Two-sided bounds on the ionization energies of SCl₂

SCl₂ lies in the yz plane, with z pointing from S along the bisector of its two equal bonds. It has S–Cl = 2.07 Å and ∠ClSCl = 104°. Ĥ is the Coulomb Hamiltonian of 20 electrons (30 more are frozen) in 12 orbitals: 8a₁² 6b₂² 9a₁² 7b₂² 10a₁² 3b₁² 2a₂² 8b₂² 11a₁² 4b₁² of Hartree–Fock (RHF) in cc-pVDZ, and the 2 virtual combinations closest to the STO-3G space. Its rounded integrals define a finite-basis problem, not the continuum one. Energies are in eV, with totals counted from E(RHF) = −1316.505 Eh. The Fock levels are 8a₁ −32.33 (69% on Cl), 6b₂ −30.39 (94% on Cl), 9a₁ −24.66 (58% on S), 7b₂ −16.35 (69% on Cl), 10a₁ −15.45 (65% on Cl), 3b₁ −15.21 (64% on Cl), 2a₂ −13.54 (100% on Cl), 8b₂ −12.98 (100% on Cl), 11a₁ −12.94 (78% on Cl), 4b₁ −10.51 (63% on S), 12a₁ 3.06 (55% on S) and 9b₂ 3.91 (63% on S). Percentages are uncertified weights of orbitals on sets of like atoms and, below, of vectors in excitations i → a of the RHF determinant (only the largest are listed).

ψ is the lowest of 480 ¹A₁ states (in C₂v). Bound the vertical ionization energies I₁ ≤ I₂ ≤ …, counted within each symmetry, to ²B₁, ²A₁ and ²B₂ states of SCl₂⁺ in the same orbitals, with trial spaces of up to n + 1 holes and n particles (1h, 2h1p, …) and sharp floors under higher levels. Bounds are rounded outwards. Widths are taken from the printed bounds; other table entries, intermediate steps and diagnostics use unrounded values.

As exceptions, the intervals for I + ε and comparisons between bounds come from the printed numbers. In the tables, the Ritz value θ₁ is an upper bound, and so is rounded up.

A converged Temple bound fixes ψ's energy at −1.2663. Counted from there, Ritz values θ_j are upper bounds on I_j. Let W be the Gram matrix of their residuals, with W₁₁ = σ₁². Let β_m be level m + 1, rounded down after an untimed diagonalization and proved by a Cholesky factorization, so that I_(m+1) ≥ β_m. If θ_m < β_m, the eigenvalues of the m×m matrix θ_j δ_jk − W_jk/√((β_m − θ_j)(β_m − θ_k)) are lower bounds on I₁ to I_m (Lehmann; Temple for m = 1).

²B₁ has 2106 states, beginning with 89% 4b₁ hole, 79% 3b₁ hole, 38% 11a₁ 4b₁ → 12a₁ and 49% 11a₁ 4b₁ → 12a₁, and β₁ = 13.46, β₂ = 14.89 and β₃ = 15.67. The bare 4b₁ hole has θ = 10.509 + 1.266, and 39% of its variance is from 2h1p terms; its largest part is 8.9% 7b₂ 10a₁ 4b₁ → 12a₁ 9b₂. At 3h2p, θ₁ = 9.423, θ₂ = 13.614, W₁₁ = 4.348, W₂₂ = 5.933 and |W₁₂| = 0.7523. Temple gives I₁ ≥ 9.423 − 4.348/(13.46 − 9.423) ≈ 8.34. For m = 2 the diagonal is 9.423 − 4.348/5.467 = 8.63 and 13.614 − 5.933/1.276 = 8.96, and the coupling 0.7523/√(5.467×1.276) = 0.285, so I₁ ≥ 8.46 and I₂ ≥ 9.12.
space | size | ms | θ₁ | σ₁ | I₁ ≥ (m = 1) | I₁ ≥ (m = 2) | I₁ ≥ (m = 3) | I₂ without β₁
1h | 2 | 8 | 11.78 | 7.90 | −25.28 | – | – | ≤ 16.48
2h1p | 44 | 12 | 10.47 | 5.83 | −0.88 | −87.89 | – | [2.79, 14.58]
3h2p | 388 | 22 | 9.43 | 2.09 | 8.34 | 8.46 | −79.56 | [9.12, 13.62]
4h3p | 1284 | 270 | 9.35 | 0.995 | 9.10 | 9.16 | 9.19 | [13.13, 13.48]
At 4h3p, m = 3 is 1.6 times as tight as Temple. At 3h2p, m = 3 is 82 times looser than Temple.

²A₁ has 2199 states, beginning with 88% 11a₁ hole, 78% 4b₁² → 12a₁, 83% 10a₁ hole and 68% 2a₂ 4b₁ → 9b₂, and β₁ = 13.36, β₂ = 14.28 and β₃ = 15.95. The bare 11a₁ hole has θ = 12.941 + 1.266, and 40% of its variance is from 2h1p terms; its largest part is 9.9% 7b₂ 10a₁ 11a₁ → 12a₁ 9b₂. At 3h2p, Temple gives I₁ ≥ 12.087 − 1.844²/(13.36 − 12.087) ≈ 9.41.
space | size | ms | θ₁ | σ₁ | I₁ ≥ (m = 1) | I₁ ≥ (m = 2) | I₁ ≥ (m = 3) | I₃ without β₂
1h | 4 | 14 | 14.21 | 7.46 | – | – | – | ≤ 25.93
2h1p | 62 | 15 | 13.03 | 5.71 | −84.34 | – | −29.25 | [2.02, 15.28]
3h2p | 442 | 26 | 12.09 | 1.84 | 9.41 | −34.37 | 5.48 | [12.18, 14.37]
4h3p | 1361 | 370 | 12.03 | 0.791 | 11.55 | 11.74 | 11.86 | [13.96, 14.30]
At 4h3p, m = 3 is 2.8 times as tight as Temple. At 3h2p, m = 2 is 17 times looser than Temple.

²B₂ has 2184 states, beginning with 88% 8b₂ hole, 74% 4b₁² → 9b₂, 61% 2a₂ 4b₁ → 12a₁ and 60% 7b₂ hole, and β₁ = 13.83, β₂ = 15.34 and β₃ = 15.48. The bare 8b₂ hole has θ = 12.975 + 1.266, and 35% of its variance is from 2h1p terms; its largest part is 9.6% 7b₂ 10a₁ 8b₂ → 12a₁ 9b₂. At 3h2p, Temple gives I₁ ≥ 11.988 − 1.978²/(13.83 − 11.988) ≈ 9.86.
space | size | ms | θ₁ | σ₁ | I₁ ≥ (m = 1) | I₁ ≥ (m = 2) | I₁ ≥ (m = 3)
1h | 3 | 15 | 14.25 | 7.59 | – | – | –
2h1p | 61 | 16 | 12.99 | 5.82 | −26.91 | −980 | –
3h2p | 437 | 32 | 11.99 | 1.98 | 9.86 | −5.09 | –
4h3p | 1356 | 280 | 11.92 | 0.844 | 11.54 | 11.70 | 9.19
At 4h3p, m = 2 is 1.7 times as tight as Temple. At 3h2p, m = 2 is 8.0 times looser than Temple.

The best bounds, including those from β, compare with Koopmans' theorem (ε is the Fock level, as rounded) as follows, for the distinct tabulated levels enclosed to within 2 eV:
state | largest part | I | width/I | Koopmans' −ε | I + ε
1 ²B₁ | 89% 4b₁ hole | [9.19, 9.35] | 1.7% | 10.51 | [−1.32, −1.16]
1 ²B₂ | 88% 8b₂ hole | [11.70, 11.92] | 1.9% | 12.98 | [−1.28, −1.06]
1 ²A₁ | 88% 11a₁ hole | [11.86, 12.03] | 1.4% | 12.94 | [−1.08, −0.91]
2 ²B₁ | 79% 3b₁ hole | [13.46, 13.48] | 0.15% | 15.21 | [−1.75, −1.73]
3 ²A₁ | 83% 10a₁ hole | [14.28, 14.30] | 0.14% | 15.45 | [−1.17, −1.15]

The order of 1 ²B₂ and 1 ²A₁ is not decided.